Gap at charge neutrality of a Dirac cone in a hexagonal superlattice with plane group p6mm

In the infinite plane, H = σ·p + U + mσz with p = −i∇ and

U = 0.5 C₁ − 0.2 C₂
m = 0.3
C₁ = cos(2x − y) + cos(x − 2y) + cos(x + y)
C₂ = cos(3x − 2y) + cos(3x − y) + cos(2x − 3y) + cos(2x + y) + cos(x − 3y) + cos(x + 2y)

The coordinates are the phases of the reciprocal basis vectors b₁ and b₂, the second anticlockwise of the first, and energies are in units of ħ|b₁| times the cone's velocity. Reciprocal vectors G = (h, j) have integer entries, and |G|² = h² + hj + j². Number the bands in order as …, −1, 1, …, continuing from the bare cones. Bound Δ = min E₁(k) − max E₋₁(k).

Bounds, including those on ‖W‖ and |k| below, are rounded outwards (lower ones down, upper ones up). Percentages and bounds on Δ come from the printed numbers.

Subdivision bounds the two entries of W = U + mσz: −0.67 ≤ 0.3 + 0.5 C₁ − 0.2 C₂ ≤ 2.41 and −1.27 ≤ −0.3 + 0.5 C₁ − 0.2 C₂ ≤ 1.81. So ‖W‖ ≤ 2.41.

H has no lowest level, so a truncated matrix A gives no bound by itself. In the window |E| < 0.64, and for |k| ≤ 0.578, an omitted wave keeps a margin d = |G| − 0.578 − 2.41 − 0.64. If every d is positive, the omitted block of H − E has an inverse between ±1/d, even while W is being switched on. So by the Schur complement, with N states kept, bands −1 and 1 lie between levels N/2 and N/2 + 1 of A − R and the same levels of A + R, where R = Σ W|p⟩⟨p|W/d over the omitted states. A bound counts only if it falls inside the window. Where a coarse search puts the edges:

states | least d | E₋₁ at Γ, in A | certified | E₁ at Γ, in A | certified
14 | (√3 − 0.578) − 3.05 ≈ −1.90 | −0.3000 | no bound | 0.3000 | no bound
38 | (√7 − 0.578) − 3.05 ≈ −0.98 | −0.1987 | no bound | 0.2650 | no bound
86 | (√13 − 0.578) − 3.05 ≈ −0.02 | −0.1664 | no bound | 0.2574 | no bound
170 | (√25 − 0.578) − 3.05 ≈ 1.37 | −0.1578 | [−0.1600, −0.1553] | 0.2574 | [0.2562, 0.2586]
242 | (√36 − 0.578) − 3.05 ≈ 2.37 | −0.15728 | [−0.15763, −0.15690] | 0.25727 | [0.25716, 0.25737]

In A, E₋₁ is too low with 14, 38, 86 or 170 states, and E₁ is too high with 14 or 38 states. The lattice's symmetries, with the spin turned to match and time reversed for each reflection, leave 1/12 of the zone, a triangle with corners Γ = (0, 0), M = (1/2, 0) and K = (1/3, 1/3).

k | bare cones | E₋₁ | E₁
Γ | 0, 0 | [−0.158, −0.156] | [0.257, 0.258]
M | −0.50, 0.50 | [−0.374, −0.372] | [0.505, 0.507]
K | −0.58, 0.58 | [−0.413, −0.410] | [0.555, 0.556]

A is affine in k. On a triangle, the top Ritz value of A + R in the centre's states up to band −1 is convex, and so greatest at a corner. Six triangles give E₋₁ ≤ −0.150:

corners | top Ritz value there
Γ, (1/8, 0), (1/24, 1/24) | −0.150, −0.174, −0.164
(1/24, 1/24), (1/8, 0), (1/12, 1/12) | −0.162, −0.178, −0.185
(1/12, 1/12), (1/4, 0), (1/6, 1/6) | −0.181, −0.230, −0.255
(1/8, 0), (1/4, 0), (1/12, 1/12) | −0.178, −0.232, −0.182
(1/6, 1/6), M, K | −0.250, −0.354, −0.398
(1/4, 0), M, (1/6, 1/6) | −0.233, −0.363, −0.246

For E₁, add to A − R a large multiple of the projector on the centre's states up to band −1. By its rank, the least eigenvalue is still at most the level that bounds E₁. That is concave, and so least at a corner. Six triangles give E₁ ≥ 0.250:

corners | least eigenvalue there
Γ, (1/8, 0), (1/24, 1/24) | 0.250, 0.275, 0.264
(1/24, 1/24), (1/8, 0), (1/12, 1/12) | 0.263, 0.279, 0.287
(1/12, 1/12), (1/4, 0), (1/6, 1/6) | 0.282, 0.334, 0.360
(1/8, 0), (1/4, 0), (1/12, 1/12) | 0.279, 0.336, 0.283
(1/6, 1/6), M, K | 0.355, 0.485, 0.541
(1/4, 0), M, (1/6, 1/6) | 0.337, 0.495, 0.351

Conversely, E₋₁ ≥ −0.15763 at Γ and E₁ ≤ 0.25737 there too, so Δ ≤ 0.41500. The slack is the distance to that, as a share of its size. Now bisect the worst cell repeatedly, each half keeping its parent's bound if that is better.

triangles | max E₋₁ ≤ | min E₁ ≥ | Δ ≥ | slack | time
6 + 6 | −0.150 | 0.250 | 0.400 | 3.6% | 1.3 s
24 + 24 | −0.15690 | 0.25716 | 0.41406 | 0.23% | 6.0 s

So 0.41406 ≤ Δ ≤ 0.41500. Discarding the cells whose bounds rule them out puts the maximum within 0.037 of Γ and the minimum within 0.019 of Γ, up to symmetry.